Weighted clusters for the spin-1 bilinear-biquadratic model on the square lattice, b = −1

Spins 1 sit on the infinite square lattice. Its 2D cell has one site (A), and A(1,0) is A shifted by (1,0) cells. Each cell's two bonds are equivalent, with J = 1: A–A(1,0), A–A(0,1).
H = Σ J [Sᵢ·Sⱼ + b (Sᵢ·Sⱼ)²] counts each bond once, with b = −1 and ħ = 1. Bound the ground-state energy per site, e.

Bounds are rounded outwards (lower ones down, upper ones up). Unless stated otherwise, gaps and percentages come from the printed numbers.

Let c be the mean of ⟨S·S⟩ over the bonds and q that of ⟨(S·S)²⟩ over the bonds. Then e = 2c − 2q. One bond has S·S = −2, −1, 1 at total spin 0, 1, 2, with levels −6, −2, 0. Term by term, e ≥ −2 × 6 = −12.0000.

Any state bounds e from above. These repeat a unit along the given cell vectors, perhaps with commuting or disjoint gates on top, so that interval arithmetic can evaluate them on the infinite lattice.
optimized unit | repeated by | e ≤
two unentangled spins | (1,1) (1,−1) | −6 + 10⁻⁶
one 10-site cluster | (3,−1) (1,3) | −6.5105
one 10-site cluster joined by two 3-site and one 2-site gate | (3,−1) (1,3) | −6.7009

For Anderson's cluster bound, spread one cell's total couplings, 2 for c and −2 for q, over the matching terms in a cluster, to make an operator W. Averaged over its symmetry copies, ⟨W⟩ = e in the ground state, so e ≥ λ for its lowest eigenvalue λ. The weights can be tuned, and other terms added with weights that cancel over equivalent places, since neither changes that average. These are six of 23 clusters tried with tuned weights, each the best trade-off of bound and simplicity in its size range, except II, picked as a weaker contrast:
I, A with three of its four neighbours: A, A(−1,0), A(0,1), A(0,−1)
II, a square: A, A(1,0), A(1,1), A(0,1)
III, A with its four neighbours: A, A(1,0), A(−1,0), A(0,1), A(0,−1)
IV, a square with two of its eight neighbours and one further site: A, A(1,0), A(1,1), A(0,1), A(−1,1), A(0,2), A(−1,2)
V, a square with four of its eight neighbours: A, A(1,0), A(1,1), A(0,1), A(−1,0), A(1,2), A(0,−1), A(2,1)
VI, a square with six of its eight neighbours: A, A(1,0), A(1,1), A(0,1), A(−1,0), A(1,2), A(−1,1), A(0,2), A(0,−1), A(2,1)

The table has certified lower bounds on e, with the number of free weights in brackets. The gap is from a row's best bound to the best trial state's energy, relative to 4.0342, that state's depth below the infinite-temperature energy −8/3.
cluster | sites | bonds | equal weights | tuned weights | added pair terms | added four-site terms | gap | seconds
I | 4 | 3 | −7.7218 | −7.7218 (2) | none free | none free | 25% | <0.1
II | 4 | 4 | −8.7016 | none free | none free | none free | 50% | <0.1
III | 5 | 4 | −7.2604 | none free | none free | none free | 14% | <0.1
IV | 7 | 8 | −7.7583 | −7.2370 (2) | −7.2116 (6) | −7.2115 (8) | 13% | 0.4
V | 8 | 8 | −7.1931 | −7.1839 (2) | −7.0391 (8) | −7.0383 (13) | 8.4% | 1
VI | 10 | 12 | −7.3752 | −7.1073 (10) | −6.9997 (36) | not run | 7.4% | 32
On VI, tuned weights close 40% of the gap from −7.3752 and added pair terms 16%.

Number the sites of VI from 1 to 10. Each row's terms share its weight evenly.
for | terms | equal weight | mean in a ground state of that W | tuned weight
c | 1–2, 2–3 | 1/3 | −1.179 | 0.2
c | 1–4, 3–4 | 1/3 | −1.020 | 1
c | 1–5, 3–6 | 1/3 | −1.010 | 0.3
c | 1–9, 3–10 | 1/3 | −1.300 | 0.3
c | 4–7, 4–8 | 1/3 | −1.095 | 0.3
c | 5–7, 6–8 | 1/3 | −1.608 | −0.1
q | 1–2, 2–3 | −1/3 | 2.415 | −0.4
q | 1–4, 3–4 | −1/3 | 2.198 | −0.5
q | 1–5, 3–6 | −1/3 | 2.228 | −0.3
q | 1–9, 3–10 | −1/3 | 2.596 | −0.3
q | 4–7, 4–8 | −1/3 | 2.340 | −0.4
q | 5–7, 6–8 | −1/3 | 3.137 | −0.1
Equal weights let q be 2.198 on 1–4 but 3.137 on the equivalent 5–7. Tuning gives these two terms the weights −0.25 and −0.050, and both means become 2.373 in a mixture of the tuned W's lowest states. For total Sᶻ = 0, 1, 2, 3, 4, W's lowest levels are −7.1097, −7.1097, −7.1097, −6.9659, −6.8162, and no other sector goes below the least of them. With these rounded weights, interval Cholesky factorization proves W ≥ −7.1098, so e ≥ −7.1098. The table's −7.1073 comes from a separate certificate, with the weights tuned to seven decimals.

That optimum still tells apart operators that the lattice makes equivalent. Added terms equalize the sets (a), (b) and (c) in turn, each the best of up to four tried, using twelve of the 26 further free weights.
set | added terms | mean just before its turn | weight
(a) | S·S on 1–3 | 0.828 | 0.26
(a) | S·S on 1–7, 3–8 | 0.910 | −0.23
(a) | S·S on 2–4 | 0.912 | −0.18
(a) | S·S on 2–9, 2–10 | 0.929 | 0.24
(a) | S·S on 4–5, 4–6 | 0.861 | −0.23
(a) | S·S on 5–9, 6–10 | 0.957 | 0.28
(a) | S·S on 7–8 | 0.945 | −0.14
(b) | S·S on 1–6, 3–5 | −0.873 | 0.29
(b) | S·S on 1–10, 3–9 | −0.860 | 0.3
(b) | S·S on 2–7, 2–8 | −0.966 | −0.22
(b) | S·S on 5–8, 6–7 | −1.020 | −0.18
(b) | S·S on 7–9, 8–10 | −0.989 | −0.19
(c) | S·S on 1–8, 3–7 | 0.878 | −0.17
(c) | S·S on 2–5, 2–6 | 0.919 | 0.24
(c) | S·S on 4–9, 4–10 | 0.881 | −0.07
The twelve earlier weights are now 0.54, 0.61, 0.42, 0.43, 0.14, −0.14, −0.24, −0.68, −0.3, −0.31, −0.41, −0.06. With this rounding, W ≥ −7.0153, so e ≥ −7.0153, a gain of 0.0945. With unrounded weights, the three steps bring 69%, 25% and 6% of the gain. The table's −6.9997 comes from a separate certificate, with all 36 free weights tuned to seven decimals.

The best lower bound is the table's entry for VI with added pair terms, whose certificate isn't printed. So −6.9997 ≤ e ≤ −6.7009, which is 0.7009 to 0.9997 below the unentangled state's −6. Diagonalizing 12 sites with periods (4,0) (1,3) gives an uncertified −7.0319, which the lower bound rules out for the infinite lattice.
uncertified mean | optimum of cluster VI | best trial state | difference × coefficient in e
c | −1.1608 | −1.1061 | 0.1094
q | 2.3390 | 2.2444 | 0.1892
The last column adds up to 0.2986, which differs from cluster VI's gap of 0.2988 owing to rounding.

Retuning cluster V, without added terms, at other values of b gives these bounds, beside its uncertified means:
b | e ≥ | c | q
−1.75 | −10.8249 | −1.14 | 2.44
−1.5 | −9.6064 | −1.15 | 2.43
−1.25 | −8.3922 | −1.17 | 2.42
−0.75 | −5.9835 | −1.20 | 2.39
−0.5 | −4.7942 | −1.21 | 2.36
0 | −2.4723 | −1.24 | 2.27
Used as a trial state at another b, the original ground state has energy e + (2q)(b + 1), which can't be below that row's bound. Since e ≤ −6.7009, b = 0 gives q ≥ (−2.4723 + 6.7009)/2 ≥ 2.114 and b = −1.75 gives q ≤ (−10.8249 + 6.7009)/(−1.5) ≤ 2.750.